Two electrons in a prolate quantum dot

Two electrons in a trap with frequencies 2.5, 2.5 and 1 have the relative Hamiltonian H = p² + ¼[6.25(x² + y²) + z²] + λ/r on ℝ³, in oscillator units, with λ = 4. E₁ ≤ E₂ ≤ … are its triplet levels that are odd in z, with angular momentum 0 about that axis.

Bounds, including ρ, are rounded outwards (lower ones down, upper ones up). Gaps come from the printed numbers.

At λ = 0, the levels (i + ½) + 2.5(j + 1), with i odd and j = 0, 2, …, begin with 4 at (1, 0), 6 at (3, 0), 8 at (5, 0), 9 at (1, 2) and 10 at (7, 0). The tangent 4/r ≥ 6/2.37 − 2r²/2.37³ takes 0.6010 off each squared trap frequency, leaving modes 0.6317 and 2.3768. So E₁ ≥ 5.855 from 2.5316 + 1.5 × 0.6317 + 1 × 2.3768 and E₂ ≥ 7.119 from 2.5316 + 3.5 × 0.6317 + 1 × 2.3768.

Trial functions are rᵏ Y(l, m = 0) exp(−0.4r²), with θ the angle from the z axis and |l| ≤ k ≤ D. H sends rᵏ to [l(l + 1) − k(k + 1)]rᵏ⁻² + λrᵏ⁻¹ + (1.6k + 2.4)rᵏ + (0.9225 − 1.3125 cos²θ)rᵏ⁺², and between l = 1, 3 and 5, cos²θ has diagonal 3/5, 23/45, 59/117 and couplings √(12/175) and √(400/6237).

Levels rise with λ, and if Eₙ₊₁ ≥ ρ, a state with mean η < ρ and variance σ² proves Eₙ ≥ η − σ²/(ρ − η). So start from E₅ ≥ 10, and raise λ while the Ritz value of E₄ (D = 28) stays under that.
λ | Ritz values just below η | η − σ²/(ρ − η) | from here on
1.9 | 5.10, 6.93, 8.81 | 9.9340 − (1.1×10⁻⁹)/(10 − 9.9340) | E₄ ≥ 9.933

At λ = 4, take ρ = 9.933. On the lowest three Ritz vectors, each negative eigenvalue μ of H − ρ against (H − ρ)² gives one of Lehmann's lower bounds ρ + 1/μ, from E₃ down. E₁'s gap is relative to its Coulomb shift 2.17.
D | functions | E₃ | E₂ | E₁ | σ² for E₁ | gap | time
4 | 6 | [6.83, 11.48] | [5.43, 8.79] | ≤ 6.345 | 0.86 | – | 6 ms
6 | 12 | [7.62, 10.48] | [6.12, 8.15] | ≤ 6.203 | 0.23 | – | 8 ms
8 | 20 | [7.88, 9.97] | [6.17, 7.95] | ≤ 6.178 | 0.044 | – | 10 ms
12 | 42 | [8.86, 9.70] | [7.873, 7.893] | [6.17318, 6.17343] | 0.00074 | 0.012% | 20 ms
16 | 72 | [9.648, 9.679] | [7.89049, 7.89069] | [6.1733824, 6.1733844] | 7.2×10⁻⁶ | 9.2×10⁻⁵% | 40 ms
24 | 156 | [9.6777617, 9.6777689] | [7.890669165, 7.890669184] | [6.173384078, 6.173384079] | 3.2×10⁻¹⁰ | 4.6×10⁻⁸% | 0.11 s
For E₁ alone, ρ = 7.119 would have served too. E₁'s trial state has weights 0.7465, 0.2182, 0.0316, 0.0034, 0.0003 in l = 1, 3, 5, 7, 9, and under 0.0001 in each other l.